Closed-walk bounds for the Γ-matrix Kitaev model on the pyrochlore lattice

Eight-level systems, each with seven anticommuting Hermitian matrices Γ that square to 1, sit on the infinite pyrochlore lattice (corner-sharing tetrahedra). Its 3D cell has four sites (A1 to A4), and A2(0,0,−1) is A2 shifted by (0,0,−1) cells. Each cell's twelve bonds are equivalent, with K = 1: A1–A2, A1–A2(0,0,−1), A1–A3, A1–A3(1,0,0), A1–A4, A1–A4(0,1,0), A2–A3, A2–A3(1,0,1), A2–A4, A2–A4(0,1,1), A3–A4, A3–A4(−1,1,0).
A site uses a different Γ for each of its bonds in H = Σ K ΓᵢΓⱼ. Bound the ground-state energy per site, e, without assuming a flux sector.

Bounds are rounded outwards (lower ones down, upper ones up), and any percentage after “over” down. Gaps come from the printed bounds.

Kitaev's mapping turns H into free Majorana fermions with conserved bond signs uᵢⱼ = −uⱼᵢ = ±1. For the best signs, e = −⟨|ε|⟩/2, averaged over the eigenvalues ε of Mᵢⱼ = iKuᵢⱼ. Row sums show |ε| ≤ 6. The moments μₙ = ⟨εⁿ⟩ count closed walks, and odd loops cancel against their reverses. Let w₁, w₂ be the mean product of iu around these loops, from −1 (π flux) to 1:
w₁: A1–A2–A3–A4, six squares a cell
w₂: A1–A2–A3(1,0,1)–A1(1,0,1)–A2(1,0,0)–A3(1,0,0), four hexagons a cell
With ΣK² = 6 at A1,
  μ₂ = 6
  μ₄ = 66 + 12w₁
  μ₆ = 864 + 324w₁ + 12w₂
  μ₈ = 12318 + 6936w₁ + 480w₂ + 1464v
where −1 ≤ v ≤ 1 averages the 330 further loops a cell that 8 steps can trace.

Cauchy–Schwarz gives e ≥ −√μ₂/2 ≥ −1.2248. An even polynomial that touches t = |ε| from above at 3/2 and 7/2 uses more:
  53361 + 36892t² − 2192t⁴ + 64t⁶ − 84000t = (2t − 3)²(2t − 7)²(121 + 40t + 4t²) ≥ 0.
Averaging gives 84000⟨|ε|⟩ ≤ 185337 − 5568w₁ + 768w₂, which is at most 191673, at w₁ = −1 and w₂ = 1. So e ≥ −63891/56000 > −1.1410.

For a trial sector, take u = 1 along each bond as listed, but −1 on A1–A3(1,0,0), A1–A4(0,1,0), A2–A4, A2–A4(0,1,1), A2(0,0,1)–A3(1,0,2) and A2(0,0,1)–A4(0,0,1), repeated by (1,0,0), (1,−1,1) and (0,1,1). Then w₁ = −1 and w₂ = 1, and this sector has μ₄ = 54 and μ₆ = 552. Hölder's inequality gives e ≤ −√(μ₂³/μ₄)/2 ≤ −1.0000, and polynomials under |ε| of degree 8 and 32 give −1.0887 and −1.1267. An uncertified band sum is −1.1268.

Any even polynomial above |ε| on [0, 6] bounds e from below once every loop is given its worst flux. A linear program picks one of each degree, and Sturm's theorem checks it. The last two columns describe the uncertified optimum, and like the gap they use the loop relations.
degree | loop types | e ≥ | with loop relations | relative gap to −1.1267 | touches at t | w₁, w₂
2 | 0 | −1.2248 | −1.2248 | 8.7% | 2.4 | –
4 | 1 | −1.1980 | −1.1980 | 6.3% | 2.3, 6.0 | −1
6 | 2 | −1.1384 | −1.1384 | 1.0% | 1.4, 3.3 | −1, 1
8 | 15 | −1.1384 | −1.1367 | 0.89% | 1.4, 3.2, 6.0 | −1, 1
10 | 122 | −1.1384 | −1.1308 | 0.36% | 1.3, 2.9, 3.6 | −0.97, 0.99
The 1710 loop relations at degree 10 are among the linear inequalities that follow when two loops' signs fix that of a third.

The best lower bound is the table's entry for degree 10 with loop relations, from a separate polynomial that isn't printed. So −1.1308 ≤ e ≤ −1.1267. At degree 10 with the loop relations, w₁ ≥ −0.69 would force e ≥ −1.1266, so over 84% of those squares have π flux; and w₂ ≤ 0.32 would force e ≥ −1.1265, so over 66% of those hexagons have zero flux.